Cluster expansion of a lattice gas on the square-octagon lattice: how to share the energy among clusters

The infinite square-octagon lattice consists of the integer points (x, y) with exactly one coordinate divisible by 3, with metric R² = x² + y². Each site has an occupation n = 0 or 1, and H = Σ V nᵢnⱼ + Σ W nᵢnⱼnₖ + Σ Y nᵢnⱼnₖnₗ − Σ μ nᵢ, counting each pair once, with couplings labelled by symmetry class. W acts on every image of the triangle (1,0), (2,0), (0,1) (2 per site). Y acts on every image of the square (0,−1), (−1,0), (1,0), (0,1) (1/4 per site).

class | R² | example | pairs per site
1 | 1 | (1,0) to (2,0) | 1/2
2 | 2 | (1,0) to (0,1) | 1

Bound the ground-state energy per site, E₀, for (V₁, V₂, W, Y, μ) = (10, 2, 2, 1, 16), (4, −2, 1, 1, 5) and (3, 2, 1, −1, 6).

With spatial averages θ = ⟨n⟩, P = ⟨nᵢnⱼ⟩, T = ⟨nᵢnⱼnₖ⟩ and U = ⟨nᵢnⱼnₖnₗ⟩, the energy per site is E = (1/2)V₁P₁ + V₂P₂ + 2WT + (1/4)YU − μθ. If a cluster's energy ε averages to E over its symmetry images, then E₀ ≥ min ε. Equal shares divide each coefficient by the number of such terms in the cluster. Optimized shares, from a linear program, move weight between terms that are congruent under the lattice's symmetries. Consistent marginals also allow differences of congruent products that are not in H, which average to zero too. Every bound is checked exactly on all states. The clusters need not be nested, and a site's letter also stands for its value.

sites | cluster | terms in θ, P₁, P₂, T, U | states up to symmetry
6 | a (0,−1), b (−2,0), c (−1,0), d (1,0), e (2,0), f (0,1) | 6, 2, 4, 4, 1 | 30
8 | a (0,−2), b (0,−1), c (−2,0), d (−1,0), e (1,0), f (2,0), g (0,1), k (0,2) | 8, 4, 4, 8, 1 | 55
10 | a (0,−1), b (3,−1), c (−2,0), d (−1,0), e (1,0), f (2,0), g (4,0), k (5,0), l (0,1), m (3,1) | 10, 3, 8, 8, 2 | 336
12 | a (0,−2), b (3,−2), c (0,−1), d (3,−1), e (−1,0), f (1,0), g (2,0), k (4,0), l (0,1), m (3,1), o (0,2), p (3,2) | 12, 5, 8, 12, 2 | 1120

The 6-site cluster can be checked by hand. The table below lists its states up to symmetry, with their sums of the terms in θ, P₁, P₂, T, U, and their energies.
For (10, 2, 2, 1, 16), equal shares for (θ, P₁, P₂, T, U) are (−8/3, 5/2, 1/2, 1, 1/4), which gives ε₁ ≥ −32/3. Adding (7/6)(a + f) − (1/12)(b + e) − (13/12)(c + d) − (1/4)cd + (1/4)af, which averages to 0, gives ε₁′ ≥ −33/4.
For (4, −2, 1, 1, 5), equal shares are (−5/6, 1, −1/2, 1/2, 1/4), which gives ε₂ ≥ −61/12. Adding (23/24)(a + f) − (41/48)(b + e) − (5/48)(c + d), which averages to 0, gives ε₂′ ≥ −27/8.
For (3, 2, 1, −1, 6), equal shares are (−1, 3/4, 1/2, 1/2, −1/4), which gives ε₃ ≥ −4. Adding (1/4)(a + f) + (1/4)(b + e) − (1/2)(c + d), which averages to 0, gives ε₃′ ≥ −3.

abcdef | sums of its terms | 12ε₁ | 4ε₁′ | 12ε₂ | 16ε₂′ | 4ε₃ | 4ε₃′
000000 | 0, 0, 0, 0, 0 | 0 | 0 | 0 | 0 | 0 | 0
000001 | 1, 0, 0, 0, 0 | −32 | −6 | −10 | 2 | −4 | −3
000010 | 1, 0, 0, 0, 0 | −32 | −11 | −10 | −27 | −4 | −3
000011 | 2, 0, 0, 0, 0 | −64 | −17 | −20 | −25 | −8 | −6
000100 | 1, 0, 0, 0, 0 | −32 | −15 | −10 | −15 | −4 | −6
000101 | 2, 0, 1, 0, 0 | −58 | −19 | −26 | −21 | −6 | −7
000110 | 2, 1, 0, 0, 0 | −34 | −16 | −8 | −26 | −5 | −6
000111 | 3, 1, 1, 1, 0 | −48 | −16 | −18 | −24 | −5 | −5
001010 | 2, 0, 0, 0, 0 | −64 | −26 | −20 | −42 | −8 | −9
001011 | 3, 0, 1, 0, 0 | −90 | −30 | −36 | −48 | −10 | −10
001100 | 2, 0, 0, 0, 0 | −64 | −31 | −20 | −30 | −8 | −12
001101 | 3, 0, 2, 0, 0 | −84 | −33 | −42 | −44 | −8 | −11
001110 | 3, 1, 0, 0, 0 | −66 | −32 | −18 | −41 | −9 | −12
001111 | 4, 1, 2, 1, 0 | −74 | −30 | −34 | −47 | −7 | −9
010010 | 2, 0, 0, 0, 0 | −64 | −22 | −20 | −54 | −8 | −6
010011 | 3, 0, 0, 0, 0 | −96 | −28 | −30 | −52 | −12 | −9
010110 | 3, 1, 0, 0, 0 | −66 | −27 | −18 | −53 | −9 | −9
010111 | 4, 1, 1, 1, 0 | −80 | −27 | −28 | −51 | −9 | −8
011110 | 4, 2, 0, 0, 0 | −68 | −33 | −16 | −52 | −10 | −12
011111 | 5, 2, 2, 2, 0 | −64 | −27 | −26 | −50 | −6 | −7
100001 | 2, 0, 0, 0, 0 | −64 | −11 | −20 | 4 | −8 | −6
100011 | 3, 0, 0, 0, 0 | −96 | −22 | −30 | −23 | −12 | −9
100101 | 3, 0, 2, 0, 0 | −84 | −22 | −42 | −27 | −8 | −8
100111 | 4, 1, 2, 2, 0 | −62 | −15 | −28 | −22 | −5 | −4
101011 | 4, 0, 2, 0, 0 | −116 | −33 | −52 | −54 | −12 | −11
101101 | 4, 0, 4, 0, 1 | −101 | −33 | −61 | −54 | −9 | −11
101111 | 5, 1, 4, 2, 1 | −79 | −26 | −47 | −49 | −6 | −7
110011 | 4, 0, 0, 0, 0 | −128 | −33 | −40 | −50 | −16 | −12
110111 | 5, 1, 2, 2, 0 | −94 | −26 | −38 | −49 | −9 | −7
111111 | 6, 2, 4, 4, 1 | −57 | −19 | −33 | −44 | −3 | −3

For (10, 2, 2, 1, 16), take vacancies only where 2x + 3y ≡ 0, 4 mod 6 (8-site cell). Its moments (θ, P₁, P₂, T, U) are (5/8, 1/4, 1/4, 0, 0), so E₀ ≤ −33/4. The table gives a lowest state of each cluster under equal shares, and its lower bounds. Gaps, in brackets, are relative to the ordering energy (a uniformly random configuration’s energy minus this one’s), −367/64 + 33/4 = 161/64. An entry “same” repeats the bound to its left.

sites | lowest state | equal | optimized | marginals
6 | 110011 | −32/3 (96%) | −25/3 (3.3%) | −33/4
8 | 10111101 | −19/2 (50%) | −33/4 | same
10 | 1110010111 | −107/10 (97%) | −25/3 (3.3%) | −33/4
12 | 110011110011 | −29/3 (56%) | −33/4 | same

So E₀ = −33/4. On 6 sites equal shares pick 110011, which, averaged over the cluster's symmetries, gives ⟨c⟩ = 0 but ⟨a⟩ = 1, although these are congruent. On 6 sites optimized shares still allow 011110 (1/3) and 101011 (2/3), which give ⟨af⟩ = 2/3 but ⟨cd⟩ = 1/3.

For (4, −2, 1, 1, 5), take particles only where x + y ≡ 0 mod 2 (8-site cell). Its moments are (1/2, 0, 1/2, 0, 1/2), so E₀ ≤ −27/8. Gaps, in brackets, are relative to the ordering energy, −143/64 + 27/8 = 73/64. Consistent marginals gain nothing over optimized shares on these clusters.

sites | lowest state | equal | optimized
6 | 101101 | −61/12 (150%) | −27/8
8 | 01011010 | −17/4 (77%) | −27/8
10 | 1101011011 | −39/8 (132%) | −27/8
12 | 001110111100 | −103/24 (80%) | −27/8

So E₀ = −27/8. On 6 sites equal shares pick 101101, which gives ⟨b⟩ = 0 but ⟨a⟩ = 1.

For (3, 2, 1, −1, 6), take particles only where 3x + y ≡ 0, 1, 5 mod 6 (8-site cell). Its moments are (1/2, 0, 0, 0, 0), so E₀ ≤ −3. Gaps, in brackets, are relative to the ordering energy, −121/64 + 3 = 71/64. Consistent marginals gain nothing over optimized shares on these clusters.

sites | lowest state | equal | optimized
6 | 110011 | −4 (90%) | −3
8 | 10111101 | −15/4 (68%) | −3
10 | 1110010111 | −37/10 (63%) | −3
12 | 110011110011 | −37/10 (63%) | −3

So E₀ = −3.

The linear programs for the two largest clusters took 0.1 s on 10 sites and 0.4 s on 12 sites.